A Jastrow factor for the transverse-field Ising model on an infinite stub chain

Each site has a spin ½ with Pauli matrices X, Y, Z, and a string is a product of these. H is the sum of h over all shifts of the site numbers by multiples of 3. Enclose the ground-state energy per cell, e₀, for
  (a) h = 2Z₁Z₂ + 3Z₁Z₃ + 2Z₃Z₄ − X₁ − 3X₂ − 3X₃
  (b) h = 2Z₁Z₂ + Z₁Z₃ + 2Z₃Z₄ − X₁ − 4X₂ − 2X₃
  (c) h = −Z₁Z₂ + 3Z₁Z₃ − Z₃Z₄ − 2X₁ − 2X₂ − 5X₃

Bounds are rounded outwards (lower ones down, upper ones up). Percentages come from the rounded numbers as printed.

(a) Call a bond broken if its ZZ term is positive, and let ψ be the product of a factor x for each broken bond. No off-diagonal element of H is positive, so the least value of Hψ/ψ is a lower bound (Barta). Flipping a spin multiplies ψ by x for each of its bonds that breaks, and by 1/x for each that heals. Divide the size of each ZZ coupling into shares for its first and second site. Then Hψ/ψ is a sum over sites of a field term, the coefficient of X times those factors, and a bond term, the shares of the broken bonds minus those of the others. Each site can be minimized separately. Take
bond | x | shares of its two sites
1–2 | 3/5 | 1/4, 7/4
1–3 | 3/5 | 1, 2
3–4 | 2/3 | 5/4, 3/4
Each line names a site's bonds, up to shifts, and gives its field term plus its bond term for every pattern, in binary order with 1 for broken (00, 01, 10, 11 for two bonds):
  site 1 (3–4, 1–2, 1–3), x = (2/3, 3/5, 3/5), shares (3/4, 1/4, 1): −6/25 − 2, −2/3, −2/3 − 3/2, −50/27 + 1/2, −27/50 − 1/2, −3/2 + 3/2, −3/2, −25/6 + 2; least −56/25
  site 2 (1–2), x = (3/5), shares (7/4): −9/5 − 7/4, −5 + 7/4; least −71/20
  site 3 (1–3, 3–4), x = (3/5, 2/3), shares (2, 5/4): −6/5 − 13/4, −27/10 − 3/4, −10/3 + 3/4, −15/2 + 13/4; least −89/20
So e₀ ≥ −56/25 − 71/20 − 89/20 = −10.24.

For an upper bound, take these blocks side by side (unnormalized, with Z = 1 on ↑), repeated every three sites:
  |↑⟩ + 7|↓⟩ on site 1, with ⟨X₁⟩ = 7/25, ⟨Z₁⟩ = −24/25
  2|↑⟩ + |↓⟩ on site 2, with ⟨X₂⟩ = 4/5, ⟨Z₂⟩ = 3/5
  4|↑⟩ + |↓⟩ on site 3, with ⟨X₃⟩ = 8/17, ⟨Z₃⟩ = 15/17
A term's mean is the product of its parts' means in the blocks. This gives ⟨h⟩ = 2·(−24/25)·(3/5) + 3·(−24/25)·(15/17) + 2·(15/17)·(−24/25) − 7/25 − 3·(4/5) − 3·(8/17) ≤ −9.4790.

Hence −10.24 ≤ e₀ ≤ −9.4790, a gap of 8.0% of the trial energy's depth below the spectrum's mean (at 0). A ring of 12 sites gives −9.556 (uncertified).

(b) Take
bond | x | shares of its two sites
1–2 | 2/3 | 1/4, 7/4
1–3 | 4/5 | 1/2, 1/2
3–4 | 3/5 | 5/4, 3/4
The site terms are
  site 1 (3–4, 1–2, 1–3), x = (3/5, 2/3, 4/5), shares (3/4, 1/4, 1/2): −8/25 − 3/2, −1/2 − 1/2, −18/25 − 1, −9/8, −8/9, −25/18 + 1, −2 + 1/2, −25/8 + 3/2; least −91/50
  site 2 (1–2), x = (2/3), shares (7/4): −8/3 − 7/4, −6 + 7/4; least −53/12
  site 3 (1–3, 3–4), x = (4/5, 3/5), shares (1/2, 5/4): −24/25 − 7/4, −8/3 + 3/4, −3/2 − 3/4, −25/6 + 7/4; least −271/100
So e₀ ≥ −91/50 − 53/12 − 271/100 = −671/75 ≥ −8.9467.

For an upper bound, take the state, repeated every three sites:
  |↑↑↑⟩ + 2|↑↑↓⟩ + |↑↓↑⟩ + |↑↓↓⟩ + 4|↓↑↑⟩ + 6|↓↑↓⟩ + |↓↓↑⟩ + |↓↓↓⟩ on sites 3, 4 and 5, with ⟨X₃⟩ = 36/61, ⟨Z₃⟩ = ⟨Z₃Z₄⟩ = −47/61, ⟨X₄⟩ = 26/61, ⟨Z₄⟩ = 53/61, ⟨X₅⟩ = 56/61, ⟨Z₄Z₅⟩ = −23/61
This gives ⟨h⟩ = 2·(−23/61) + (53/61)·(−47/61) + 2·(−47/61) − 26/61 − 4·(56/61) − 2·(36/61) ≤ −8.2432.

Hence −8.9467 ≤ e₀ ≤ −8.2432, a gap of 8.5% of the trial energy's depth below the spectrum's mean (at 0). A ring of 12 sites gives −8.320.

(c) Take
bond | x | shares of its two sites
1–2 | 3/4 | 1/2, 1/2
1–3 | 2/3 | 1, 2
3–4 | 7/8 | 3/4, 1/4
The site terms are
  site 1 (3–4, 1–2, 1–3), x = (7/8, 3/4, 2/3), shares (1/4, 1/2, 1): −7/8 − 7/4, −63/32 + 1/4, −14/9 − 3/4, −7/2 + 5/4, −8/7 − 5/4, −18/7 + 3/4, −128/63 − 1/4, −32/7 + 7/4; least −79/28
  site 2 (1–2), x = (3/4), shares (1/2): −3/2 − 1/2, −8/3 + 1/2; least −13/6
  site 3 (1–3, 3–4), x = (2/3, 7/8), shares (2, 3/4): −35/12 − 11/4, −80/21 − 5/4, −105/16 + 5/4, −60/7 + 11/4; least −163/28
So e₀ ≥ −79/28 − 13/6 − 163/28 = −227/21 ≥ −10.8096.

For an upper bound, take the state, repeated every three sites:
  4|↑↑↑⟩ + 6|↑↑↓⟩ + 3|↑↓↑⟩ + 5|↑↓↓⟩ + 5|↓↑↑⟩ + 3|↓↑↓⟩ + 6|↓↓↑⟩ + 4|↓↓↓⟩ on sites 1, 2 and 3, with ⟨X₁⟩ = 38/43, ⟨Z₁⟩ = ⟨Z₃⟩ = 0, ⟨X₂⟩ = 42/43, ⟨X₃⟩ = 39/43, ⟨Z₁Z₂⟩ = 9/43, ⟨Z₁Z₃⟩ = −18/43
This gives ⟨h⟩ = −9/43 + 3·(−18/43) − 2·(38/43) − 2·(42/43) − 5·(39/43) = −418/43 ≤ −9.7209.

Hence −10.8096 ≤ e₀ ≤ −9.7209, a gap of 11% of the trial energy's depth below the spectrum's mean (at 0). A ring of 12 sites gives −9.841.